A moment hierarchy for spins 5/2 on a 10-site fragment of the body-centred cubic lattice

All 10 sites have spin s = 5/2. H = Σ J Sᵢ·Sⱼ over 16 bonds:
J = 1 on 1–3, 1–4, 1–5, 2–3, 2–5, 2–6, 3–7, 3–8, 4–7, 4–9, 5–7, 5–8, 5–9, 5–10, 6–8, 6–10
It has 6.0×10⁷ states and 8 site symmetries. Enclose its ground-state energy E₀.

Bounds are rounded outwards (lower ones down, upper ones up). Gaps and percentages come from the printed bounds.

Luttinger–Tisza. As a matrix, J + diag(μ) ⪰ 0 for μ = 3 on {1,2,4,6,7,8}, 4 on {3}, 6 on {5} and 2 on {9,10}. Then H + ½Σ μSᵢ² is a sum of squares, and E₀ ≥ −½Σ μ s(s+1) = −½(6×3×8.75 + 4×8.75 + 6×8.75 + 2×2×8.75) ≥ −140.00. With s² instead, unentangled states have ⟨H⟩ ≥ −100.00.

Or split H into solvable pieces and their symmetry images, and add up the minima. S(A) sums the spins on the sites A:
  S₅·S(1,2,7,8,9,10) ≥ −(5/2)×(15 + 1) = −40
  S₃·S(1,2,7,8) ≥ −(5/2)×(10 + 1) = −27.5
  S₄·S(1,7,9) ≥ −(5/2)×(15/2 + 1) = −21.25; likewise S₆·S(2,8,10)
So E₀ ≥ −40 − 27.5 − 2×21.25 = −110. Luttinger–Tisza's optimum would make S₅·S(1,2,7,8,9,10) ≈ −52, below its minimum.

From above, couple spins of sizes a and b to c (a ⊗ b → c), step by step. In a coupled state Sᵢ acts as gᵢS(A) (projection theorem), with g = 1 at first. Joining A to B adds the energy K times the product S(A)·S(B), where K = Σ J gᵢgⱼ over the bonds between them:
  Align S(1,7,9) to 15/2: g = 1/3.
  Align S(2,8,10) to 15/2: g = 1/3.
  Align S(3,5) to 5: g = 1/2.
  S(2,8,10) with S₆, 15/2 ⊗ 5/2 → 5: product (30 − 63.75 − 8.75)/2 = −21.25, K = 3×1×(1/3) = 1, energy −21.25; g scales by (63.75 − 21.25)/30 = 17/12 and −5/12.
  S(1,7,9) with S₄, 15/2 ⊗ 5/2 → 5: product (30 − 63.75 − 8.75)/2 = −21.25, K = 3×1×(1/3) = 1, energy −21.25; g scales by (63.75 − 21.25)/30 = 17/12 and −5/12.
  S(1,4,7,9) with S(2,6,8,10), 5 ⊗ 5 → 10: product (110 − 30 − 30)/2 = 25, K = 0, energy 0; g scales by 1/2 and 1/2.
  S(1,2,4,6…10) with S(3,5), 10 ⊗ 5 → 5: product (30 − 110 − 30)/2 = −55, K = 10×1×(17/72)×(1/2) = 85/72, energy −4675/72.
So E₀ ≤ −2×21.25 − 4675/72 = −7735/72, with S = 5.

Matrix-product states of spin 5 keeping 10, 30 and 100 multiplets (2 s) certify E₀ ≤ −108.66, −108.7331 and −108.7335. From below, minimize ⟨H⟩ over moments that obey ⟨O†O⟩ ≥ 0 for O in a growing span of operators, and two commutator conditions that any ground state meets. Quadratics are Sᵢ·Sⱼ, Sᵢ×Sⱼ and the symmetric traceless tensors SᵢᵃSⱼᵇ (also with i = j). Gaps are relative to the best trial energy, −108.7335:
  the identity and the 10 spins, which is Luttinger–Tisza with the best μ (17 moments, <0.1 s): E₀ ≥ −140.00, gap 29%
  + quadratics on the 16 bonds (127 moments, <0.1 s): E₀ ≥ −110.03, gap 1.2%
  + quadratics on 36 pairs within distance 2 (273 moments, 0.1 s): E₀ ≥ −108.85, gap 0.11%
  + quadratics on all 45 pairs (290 moments, 0.2 s): E₀ ≥ −108.776, gap 0.039%
  + ⟨[H, Sᵢ·Sⱼ×Sₖ]⟩ = 0 (290 moments, 0.2 s): E₀ ≥ −108.771, gap 0.034%
  + ⟨[O†, [H, O]]⟩ ≥ 0 (290 moments, 0.6 s): E₀ ≥ −108.764, gap 0.028%
  + Sᵢ(Sⱼ·Sₖ) and Sᵢ·Sⱼ×Sₖ on connected sites (1386 moments, 2 s): E₀ ≥ −108.7342, gap <0.001%
So −10.87342 ≤ E₀/10 ≤ −10.87335. Entanglement gains at least −100 + 108.7335 = 8.7335, and the enclosure's width, 0.0007, is 0.0080% of that.

The quadratics gain 31.224 in reaching −108.776. That bound falls to −111.19 (8% of the gain lost) without Sᵢ·Sⱼ, falls to −130.16 (68% of the gain lost) without Sᵢ×Sⱼ and barely changes without the tensors.

Uncertified mean ⟨Sᵢ·Sⱼ⟩ in the last relaxation (trial state in brackets), for 27 of the 45 pairs:
  distance 1: −6.79 (−6.79) on 4 pairs like 1–3, −6.94 (−6.94) on 4 pairs like 1–4, −6.59 (−6.59) on 4 pairs like 1–5, −7.12 (−7.12) on 2 pairs like 4–9, −6.60 (−6.60) on 2 pairs like 5–9
  distance 2: 6.06 (6.06) on 4 pairs like 1–2, 6.25 (6.25) on 2 pairs like 1–7
  distance 3: −5.88 (−5.88) on 4 pairs like 1–6
  distance 4: 5.58 (5.59) on 4–6
The pieces' gap of 1.2% arises as the trial state's unrounded correlations give S₅·S(1,2,7,8,9,10) ≈ −39.56 against −40, S₃·S(1,2,7,8) ≈ −27.17 against −27.5 and S₄·S(1,7,9) ≈ −21.00 against −21.25.

With ⟨H⟩ at most the trial energy, quadratics and commutators certify that in any ground state ⟨Sᵢ·Sⱼ⟩, averaged over the 4 pairs like 1–5, is in [−6.6, −6.57], below the unentangled limit −6.25. Likewise 29.9 ≤ S(S+1) ≤ 30.2, so the total spin is 5. As no loop is frustrated, Lieb–Mattis agrees.